The one-dimensional soft-Coulomb model of H₄²⁺

Two electrons on a continuous line repel by w(r) = 1/√(r² + 0.5625), in atomic units. Fixed nuclei of charges 1, 1, 1 and 1 at x = −4.25, −1.25, 2.75 and 4.25 attract each with v(x) = −1/√((x + 4.25)² + 0.5625) − 1/√((x + 1.25)² + 0.5625) − 1/√((x − 2.75)² + 0.5625) − 1/√((x − 4.25)² + 0.5625). E is the lowest singlet, and E′ the lowest triplet. Nuclear repulsion is not included.

Bounds, including those on v, orbital energies and Onsager's cost, are rounded outwards (lower ones down, upper ones up). Gaps come from the printed numbers.

Cutting the line at ±10 with Neumann conditions can only lower E, and v ≥ −0.469 outside. With one or two electrons out there, their repulsion dropped and the rest bounded as below, the energy is at least −1.986 − 0.469 = −2.455 or −2 × 0.469 = −0.938. So a lower bound for |x| < 10 holds on the whole line, up to −2.455.

At the nuclei, v(−4.25) = −4/3 − 1/√9.5625 − 1/√49.5625 − 1/√72.8125 = −1.916, v(−1.25) = −1/√9.5625 − 4/3 − 1/√16.5625 − 1/√30.8125 = −2.083, v(2.75) = −1/√49.5625 − 1/√16.5625 − 4/3 − 1/√2.8125 = −2.317 and v(4.25) = −1/√72.8125 − 1/√30.8125 − 1/√2.8125 − 4/3 = −2.227. Inside the cuts, orbitals 1 to 4 have energies of at least −1.986, −1.675, −1.437, −1.329. Dropping w gives E ≥ −2 × 1.986 = −3.972.

Onsager: w is positive definite, so the two electrons with countercharges 0.3, 0.4, 0.6 and 0.4 at −4.25, −1.25, 2.75 and 4.25 have energy ≥ 0, self-terms included. In place of their repulsion, v becomes −0.7/√((x + 4.25)² + 0.5625) − 0.6/√((x + 1.25)² + 0.5625) − 0.4/√((x − 2.75)² + 0.5625) − 0.6/√((x − 4.25)² + 0.5625), at a cost of ½(2 + 0.3² + 0.4² + 0.6² + 0.4²)w(0) + 0.24w(1.5) + 0.12w(3) + 0.24w(4) + 0.16w(5.5) + 0.18w(7) + 0.12w(8.5) ≤ 2.157. The new levels inside the cuts give E ≥ −2 × 1.002 − 2.157 = −4.161, worse than dropping w.

A preliminary trial state gives E ≤ −3.45. Bazley's inequality w ≥ P[P(w + c)⁻¹P]⁻¹P − c holds for any projection P and shift c > 0. If P keeps the orbital products with energy under the cutoff −3.45 + c, all others stay at or above −3.45, and a finite matrix gives the bound. For the orbitals (1,1) alone, ⟨w⟩ ≈ 0.873 would become 1/1.17304 − 0.1 ≈ 0.752 at c = 0.1. The cutoff −3.35 keeps (1,1), (1,2) and (1,3), where 1/(w + 0.1) ≈ [[1.173, −0.166, 0.068], [−0.166, 3.248, 0.631], [0.068, 0.631, 3.045]]. From unrounded entries and orbital energies, H becomes [[−3.210, 0.050, −0.029], [0.050, −3.437, −0.068], [−0.029, −0.068, −3.178]], which gives −3.461. The final trial state's main configurations in the first eight orbitals have these uncertified weights.
orbitals | energy | in that matrix's lowest state | in the final trial state
(1,2) | −1.986 − 1.675 = −3.661 | 0.9263 | 0.9191
(1,3) | −1.986 − 1.437 = −3.423 | 0.0464 | 0.0487
(1,1) | −2 × 1.986 = −3.972 | 0.0273 | 0.0241
(2,2) | −2 × 1.675 = −3.350 | left out | 0.0041
(2,3) | −1.675 − 1.437 = −3.112 | left out | 0.0021
(2,4) | −1.675 − 1.329 = −3.004 | left out | 0.0015
all others | – | under 0.0005 | 0.0004

Rayleigh–Ritz with walls at ±10 gives upper bounds, and gaps are relative to w's effect, 0.514.
c | cutoff | Neumann states | lower | upper | gap | time
0.1 | −3.35 | 3 | −3.4605 | −3.4518 | 1.7% | 30 ms
0.7 | −2.75 | 10 | −3.45823 | −3.45807 | 0.031% | 30 ms
1.5 | −1.95 | 27 | −3.458183 | −3.458156 | 0.0053% | 40 ms
3 | −0.45 | 78 | −3.4581769 | −3.4581712 | 0.0011% | 40 ms
At the fixed cutoff −1.95, c = 0.075 gives −3.458238, c = 0.75 gives −3.458196, c = 1.5 gives −3.458183 and c = 1.65 gives only the omitted states' −1.95 − 1.65 = −3.6. Altogether −3.4581769 ≤ E ≤ −3.4581712.

The same method encloses the other state.
state | bound without w (inside the cuts) | main orbitals and weight | lower | upper | minus E
lowest triplet | −3.661 | (1,2), 95% | −3.4567084 | −3.4567025 | [0.0014628, 0.0014744]

Moving the four nuclei gives:
spacings | nuclear repulsion | that plus E | E′ − E
2, 3, 0.5 | 2.5583 | [−1.58136, −1.58135] | [0.01773, 0.01776]
2.5, 3.5, 1 | 1.9891 | [−1.78724, −1.78722] | [0.00468, 0.00470]
3, 4, 1.5 | 1.60477053 | [−1.8534064, −1.8534006] | [0.0014628, 0.0014744]
3.5, 4.5, 2 | 1.3437 | [−1.84331, −1.84330] | [0.00053, 0.00055]
4.5, 5.5, 3 | 1.0164 | [−1.76584, −1.76583] | [0.00008, 0.00011]
So along this path the total has a local minimum between (2.5, 3.5, 1) and (3.5, 4.5, 2).